An entropy bound for a polygonal well

(a) A particle in the plane has H = −∇² + N (ħ²/2m = 1), where N = max[|−2x − y|, |2x − y|]. Enclose its lowest energy E₀.
(b) As in (a), with N = max[|y − 2x|, |−3x − y|].
(c) As in (a), with N = max[|y − 2x|, |−6x − y|].

Bounds are rounded outwards (lower ones down, upper ones up). Percentage gaps come from the rounded numbers as printed.

(a) Cut the polygon N ≤ 1 into triangles from the origin, which come in opposite pairs. Half of the polygon's sides are
  −2x − y = 1 from (−1/2, 0) to (0, −1): area 1/4, |∇N|² = 5
  2x − y = 1 from (0, −1) to (1/2, 0): area 1/4, |∇N|² = 5
So its area is A = 2(1/4 + 1/4) = 1, and |∇N|² has the mean μ = 2(5/4 + 5/4) = 5.

The logarithmic Sobolev inequality and Gibbs's principle give βE₀ ≥ 2 + ln(πβ/Z) for every β > 0, where Z = ∫exp(−βN) = 2A/β². The best β makes the right side 3. The logarithmic Sobolev bound is E₀ ≥ 3(π/(2eA))^(1/3) = 3(π/(2e))^(1/3) > 2.49.

The state exp(−aN²/2) has the energy μa + √(π/(4a)). The best width of the trial state gives E₀ ≤ 3(πμ/16)^(1/3) = 3(5π/16)^(1/3) < 2.99.

So 2.49 ≤ E₀ ≤ 2.99, a gap of 17% of the upper bound. A grid gives about 2.64 (uncertified).

(b) Half of the polygon's sides are
  y − 2x = 1 from (0, 1) to (−2/5, 1/5): area 1/5, |∇N|² = 5
  −3x − y = 1 from (−2/5, 1/5) to (0, −1): area 1/5, |∇N|² = 10
So its area is A = 2(1/5 + 1/5) = 4/5, and |∇N|² has the mean μ = 2(1 + 2)/(4/5) = 15/2.

The logarithmic Sobolev bound is E₀ ≥ 3(π/(2eA))^(1/3) = 3(5π/(8e))^(1/3) > 2.69.

The best width of the trial state gives E₀ ≤ 3(πμ/16)^(1/3) = 3(15π/32)^(1/3) < 3.42.

So 2.69 ≤ E₀ ≤ 3.42, a gap of 21% of the upper bound. A grid gives about 2.93 (uncertified).

(c) Half of the polygon's sides are
  y − 2x = 1 from (0, 1) to (−1/4, 1/2): area 1/8, |∇N|² = 5
  −6x − y = 1 from (−1/4, 1/2) to (0, −1): area 1/8, |∇N|² = 37
So its area is A = 2(1/8 + 1/8) = 1/2, and |∇N|² has the mean μ = 2(5/8 + 37/8)/(1/2) = 21.

The logarithmic Sobolev bound is E₀ ≥ 3(π/(2eA))^(1/3) = 3(π/e)^(1/3) > 3.14.

The best width of the trial state gives E₀ ≤ 3(πμ/16)^(1/3) = 3(21π/16)^(1/3) < 4.82.

So 3.14 ≤ E₀ ≤ 4.82, a gap of 35% of the upper bound. A grid gives about 3.89 (uncertified).